Magnetization steps of spins 1 on a 9-site fragment of the triangular lattice

All 9 sites have spin s = 1. H = Σ J Sᵢ·Sⱼ over 12 bonds:
J = 1 on 1–2, 1–3, 2–3, 2–4, 3–4, 3–5, 5–6, 6–7, 6–8, 6–9, 7–9, 8–9
Bound the lowest energy E(S) of each total spin. With M the total Sᶻ, which M are provably the ground state's in H − hM?

Bounds on E(S) are rounded outwards (lower ones down, upper ones up), and the largest ε is rounded up. Gaps, steps and percentages come from the printed numbers.

The polarized state has E(9) = 12×1 = 12. A magnon Σ uᵢS⁻ᵢ lowers this by ε if εuᵢ = Σⱼ J sⱼ(uᵢ − uⱼ). Here Σⱼ J sⱼ is 2 on {1,4,5,7,8}, 3 on {2,9} and 4 on {3,6}, which leads to ε(ε − 2)²(ε − 4)²(ε² − 5ε + 1)(ε² − 7ε + 9) = 0. The largest ε is the top root of ε² − 7ε + 9, just under 5.3028. With each spin split into 2s spins 1/2, magnons are bosons whose hard cores and SᶻSᶻ repulsion (J > 0) only raise the energy, so E(9 − k) ≥ 12 − 5.3028k, and ε is the saturation field.

For S = 5, split H − 3.5M into solvable pieces, whose minima add up to a lower bound. S(A) sums the spins on the sites A, and a ⊗ b → c gives the sizes of two spins and of their sum. M′ is a piece's own M:
  0.2 S₁·S₂ − 0.4M′ is least at 1 ⊗ 1 → 1: 0.2×(−1) − 0.4×1 = −0.6; likewise S₂·S₄, S₇·S₉ and S₈·S₉
  0.3 S₂·S(1,4) − 0.9M′ is least at 1 ⊗ 2 → 2: 0.3×(−1) − 0.9×2 = −2.1; likewise S₉·S(7,8)
  0.2 S₃·S(1,5) − 0.4M′ is least at 1 ⊗ 2 → 1: 0.2×(−3) − 0.4×1 = −1; likewise S₃·S(4,5), S₆·S(5,7) and S₆·S(5,8)
  0.3 S₃·S(1,4,5) − 0.9M′ is least at 1 ⊗ 3 → 2: 0.3×(−4) − 0.9×2 = −3; likewise S₆·S(5,7,8)
  0.3 S₅·S(3,6) is least at 1 ⊗ 2 → 1: 0.3×(−3) = −0.9
  0.25 S(1,2,3)² − 0.9M′ is least at spin 1: 0.25×2 − 0.9×1 = −0.4; likewise S(2,3,4)², S(6,7,9)² and S(6,8,9)²
Bonds in several pieces get their full J: 0.5 + 0.3 + 0.2 = 1 on 1–2, 1–3; 2×0.5 = 1 on 2–3; 2×0.3 + 2×0.2 = 1 on 3–5 (and bonds equivalent by symmetry). The pieces' fields total 3×0.9 + 2×0.4 = 3.5 on 1, 2, 3, 4, 6, 7, 8, 9; 2×0.9 + 4×0.4 = 3.4 on 5. The field missing on single spins costs at most 0.1×1 = 0.1. Subtract the squares' s(s+1) terms, 6. The sum is −4×0.6 − 2×2.1 − 4×1 − 2×3 − 0.9 − 4×0.4 − 0.1 − 6 = −25.2, so at M = S, E(S) ≥ −25.2 + 3.5S.

A moment bound minimizes ⟨H⟩ requiring only ⟨O†O⟩ ≥ 0 for spin polynomials O of a given degree (at degree 3, scalars and vectors on connected sites), and that S² acts as S(S+1) in the moments used. From degree 2 it also uses two facts about a sector's lowest state: ⟨[H, Sᵢ·Sⱼ×Sₖ]⟩ = 0, and ⟨[O, [H, O]]⟩ ≥ 0 for O = Σ c Sᵢ·Sⱼ. At S = 5 the sizes are 13 (<0.1 s), 181 (0.1 s) and 496 (0.3 s) moments. Certified bounds on E(S), with the pieces retuned for each S:
S | multiplets | magnons ≥ | pieces ≥ | degree 1 ≥ | degree 2 ≥ | degree 3 ≥ | trial ≤
8 | 8 | 6.697 | 6.171 | −1.838 | 6.541 | 6.697 | 6.698
7 | 36 | 1.394 | 0.447 | −6.324 | 1.757 | 1.878 | 1.887
6 | 111 | −3.909 | −3.847 | −9.583 | −2.404 | −2.234 | −2.215
5 | 258 | −9.212 | −7.648 | −11.873 | −5.941 | −5.928 | −5.925
4 | 468 | −14.514 | −10.750 | −13.663 | −8.182 | −7.945 | −7.904
3 | 672 | −19.817 | −12.750 | −14.950 | −9.916 | −9.892 | −9.889
2 | 750 | −25.120 | −14.500 | −15.733 | −11.143 | −10.889 | −10.844
1 | 603 | −30.423 | −14.500 | −16.001 | −11.852 | −11.833 | −11.830
0 | 232 | −35.726 | −14.500 | −14.649 | −11.317 | −11.284 | −11.283

Relative to the spectrum's width, about 12 + 11.83 = 23.83, the worst gaps to the trial energies are 103% for magnons (at S = 0), 15% for pieces (at S = 2), 36% for degree 1 (at S = 8), 1.3% for degree 2 (at S = 2) and 0.19% for degree 3 (at S = 2).

M = S is lowest wherever its trial energy − hS is below the lower bound − hS′ of every other spin S′. That proves these steps below saturation:
  M = 1 between h = 0 and −10.889 + 11.83 = 0.941
  M = 3 between h = −9.889 + 10.889 = 1 and −7.945 + 9.889 = 1.944
  M = 5 between h = −5.925 + 7.945 = 2.02 and −2.234 + 5.925 = 3.691
  M = 6 between h = −2.215 + 5.928 = 3.713 and 1.878 + 2.215 = 4.093
  M = 7 between h = 1.887 + 2.234 = 4.121 and 6.697 − 1.887 = 4.81
  M = 8 between h = 6.698 − 1.878 = 4.82 and 12 − 6.698 = 5.302
The widest of these, at 5/9 of the full M, spans 32% of the saturation field. With the upper and lower bounds swapped, the same test shows that S = 0 is never lowest at any h ≥ 0. The table leaves M = 2 and 4 undecided.